Moment hierarchy for the spin-1/2 XY model on a bond-depleted simple cubic lattice, J = (0.4, 1, 0.6)

Spins 1/2 with Pauli matrices X, Y, Z sit on an infinite simple cubic lattice with 2/9 of its bonds removed. Its 3D cell has three sites (A, B1, B2), and A(1,0,0) is A shifted by (1,0,0) cells. Each cell's seven bonds form three symmetry classes:
class 1, J₁ = 0.4: A–A(1,0,0) (making chains)
class 2, J₂ = 1: A–B1, A–B1(0,1,0), A–B2(0,0,−1), A–B2(0,−1,−1) (making one-dimensional strands)
class 3, J₃ = 0.6: B1–B2, B1–B2(0,−1,0) (making chains)
H = Σ J (XᵢXⱼ + YᵢYⱼ) counts each bond once. Bound the ground-state energy per site, e.

Bounds and proved ranges are rounded outwards (lower ends down, upper ends up). Gaps and percentages come from the printed numbers.

Let t₁, t₂, t₃ be the means of ⟨XX + YY⟩ over each class. Then e = (2/15)t₁ + (4/3)t₂ + 0.4 t₃. Averaged over spin rotations about z, a bond has ⟨XX⟩ = ⟨YY⟩ = t/2. Squares give a first bound. Products are symmetrized, so that anticommuting strings cancel, and a string outside H is bounded by ±1.
Call A site 0 and A(1,0,0), A(−1,0,0), B1, B1(0,1,0), B2(0,0,−1), B2(0,−1,−1) sites 1 to 6, with T₁ = X₀X₁+X₀X₂+Y₀Y₁+Y₀Y₂ and T₂ = X₀X₃+X₀X₄+X₀X₅+X₀X₆+Y₀Y₃+Y₀Y₄+Y₀Y₅+Y₀Y₆. For V = 7.07 + 0.28 T₁ + T₂,
  0 ≤ V² = 49.9849 + 3.9592 T₁ + 14.14 T₂ + 0.0784 T₁² + 0.56 T₁T₂ + T₂².
On average T₁ = 2t₁, T₂ = 4t₂, T₁² ≤ 12, T₁T₂ ≤ 16 and T₂² ≤ 40, so 7.9184 t₁ + 56.56 t₂ ≥ −99.8857.
Call B1 site 0 and A, A(0,−1,0), B2, B2(0,−1,0) sites 1 to 4, with T₁ = X₀X₁+X₀X₂+Y₀Y₁+Y₀Y₂ and T₂ = X₀X₃+X₀X₄+Y₀Y₃+Y₀Y₄. For V = 6.19 + 0.96 T₁ + T₂,
  0 ≤ V² = 38.3161 + 11.8848 T₁ + 12.38 T₂ + 0.9216 T₁² + 1.92 T₁T₂ + T₂².
On average T₁ = 2t₂, T₂ = 2t₃, T₁² ≤ 12, T₁T₂ ≤ 8 and T₂² ≤ 12, so 23.7696 t₂ + 24.76 t₃ ≥ −76.7353.
Multiplying by 0.01678 and 0.01616 and adding gives e ≥ −2.91613 + R, with the remainder R = 0.00047 t₁ + 0.00014 t₂ − 0.00013 t₃ (rounded away from zero). Since t₁ ≥ −2, t₂ ≥ −2 and t₃ ≤ 2, R ≥ −0.00148. So e ≥ −2.9177.

Any state bounds e from above. These repeat a unit along the given cell vectors, perhaps with commuting or disjoint gates on top, so that interval arithmetic can evaluate them on the infinite lattice.
optimized unit | repeated by | e ≤
six unentangled spins | (2,0,0) (1,0,−1) (0,1,0) | −1.8666
six spins with 14 commuting gates exp(−iθSᶻSᶻ), one a bond, in local axes | (2,0,0) (1,0,−1) (0,1,0) | −1.9980
two 12-site clusters | (2,1,0) (1,−1,1) (1,−2,−1) | −1.9694
one 16-site and one 2-site cluster joined by three 4-site gates | (2,1,0) (1,0,1) (1,−2,−1) | −2.0045

The matrix ⟨P†Q⟩ over any list of operators is positive semidefinite in every state. A ground state averaged over symmetries keeps its energy, so entries can be equated under translations and 8 point operations, and many vanish or coincide by spin symmetries and time reversal. Optimizing over the remaining entries, or moments, is a semidefinite program, whose dual certificate is verified in interval arithmetic. Lists are centred on A and B1, with 1 included, and reach is the sum of an operator's sites' distances from the centre, in bonds. For example, with A, A(1,0,0), B1, A(−1,0,0) as sites 0 to 3, the matrix's real part includes
P \ Q | X₀ | X₁ | X₂ | iZ₀Y₂ | iZ₀Y₃
X₀ | 1 | (1/2)t₁ | (1/2)t₂ | (1/2)t₂ | (1/2)t₁
X₁ | (1/2)t₁ | 1 | ⟨X₁X₂⟩ | 0 | 0
X₂ | (1/2)t₂ | ⟨X₁X₂⟩ | 1 | −⟨Z₀Z₂⟩ | 0
iZ₀Y₂ | (1/2)t₂ | 0 | −⟨Z₀Z₂⟩ | 1 | ⟨X₁X₂⟩
iZ₀Y₃ | (1/2)t₁ | 0 | 0 | ⟨X₁X₂⟩ | 1

rung | operators added (how many at each centre) | moments | e ≥ | relative gap to −2.0045 | uncertified t₁, t₂, t₃ | seconds
1 | X, Y, Z to reach 1 (21+15); H's own bond strings to reach 1 (12+8) | 22 | −2.6399 | 32% | −1.41, −1.41, −1.41 | <0.1
2 | X, Y, Z to reach 2 (75+51); H's own bond strings to reach 3 (56+40) | 252 | −2.6399 | 32% | −1.41, −1.41, −1.41 | 0.1
3 | other Pauli strings on bonds to reach 1 (42+28) | 289 | −2.1553 | 7.5% | −0.92, −1.18, −1.15 | 0.2
4 | products of spins two steps apart to reach 2 (297+162) | 1350 | −2.0936 | 4.4% | −0.87, −1.15, −1.11 | 2
5 | three-spin products to reach 2 (405+162) | 1350 | −2.0875 | 4.1% | −0.89, −1.14, −1.11 | 4
6 | X, Y, Z to reach 3 (189+153); other Pauli strings on bonds to reach 3 (196+140) | 3686 | −2.0603 | 2.8% | −0.89, −1.13, −1.08 | 23
Three-spin products live on connected triples.

Starting from rung 5's −2.0875, each group of operators is either dropped or extended by one shell, and the extensions' gains were used to choose rung 6:
operators | e ≥ if dropped | next reach (how many) | moments | e ≥ if extended
X, Y, Z | −2.0875 | 3 (189+153) | 2948 | −2.0683
H's own bond strings | −2.0882 | 5 (172+132) | 2797 | −2.0836
other Pauli strings on bonds | −2.0894 | 3 (196+140) | 2758 | −2.0779
products of spins two steps apart | −2.1361 | not run | – | –
three-spin products | −2.0936 | 3 (999+594) | 2758 | −2.0728
Dropping products of spins two steps apart costs most, 0.0486 or 59% of that rung's gap. Of the extensions that were run, that of X, Y, Z gains most, 0.0192 or 23% of that rung's gap. Adding other Pauli strings on bonds gained 0.4846 at first, but only 0.0019 of that is lost by dropping them now.

Rung 6 raises the −2.9177 worked out above to −2.0603, with a separate certificate that isn't printed. So −2.0603 ≤ e ≤ −2.0045, which is 0.1379 to 0.1937 below the unentangled state's −1.8666. Quantum Monte Carlo on 960 sites at temperature 1/10 gives an uncertified −2.0230 ± 0.0006, 67% of the way from the lower bound to the upper. Minimizing and maximizing a mean under rung 5 and e ≤ −2.0045 bounds it too.
symmetry-averaged mean | rung 6, uncertified | best trial state | proved range
t₁ | −0.892 | −0.867 | −1.163 to −0.142
t₂ | −1.131 | −1.112 | −1.185 to −1.021
t₃ | −1.085 | −1.015 | −1.240 to −0.811
XX on A–B2 (2 steps) | 0.476 | not run | 0.303 to 0.587
XX on A–A(0,1,0) (2 steps) | 0.476 | not run | 0.300 to 0.600
XX on A–B2(1,0,0) (3 steps) | −0.445 | not run | −0.664 to 0.140
XX on A–A(1,1,0) (3 steps) | −0.435 | not run | not run
XX on A–A(1,0,1) (4 steps) | 0.445 | not run | not run

At other values of J₁, rung 5 and a state with commuting gates, its repeating unit and angles chosen afresh for each row, give these bounds, beside the rung's uncertified means:
J₁ | e ≥ | e ≤ | relative gap | t₁ | t₂ | t₃ | XX on A–B2
−0.2 | −2.0305 | −1.9361 | 4.9% | 0.81 | −1.15 | −1.10 | 0.48
0 | −1.9856 | −1.8764 | 5.8% | 0.00 | −1.16 | −1.11 | 0.48
0.2 | −2.0305 | −1.9361 | 4.9% | −0.81 | −1.15 | −1.10 | 0.48
0.6 | −2.1485 | −2.0617 | 4.2% | −0.94 | −1.14 | −1.11 | 0.48
0.8 | −2.2123 | −2.1272 | 4.0% | −0.98 | −1.13 | −1.12 | 0.49
1.2 | −2.3464 | −2.2624 | 3.7% | −1.03 | −1.11 | −1.13 | 0.49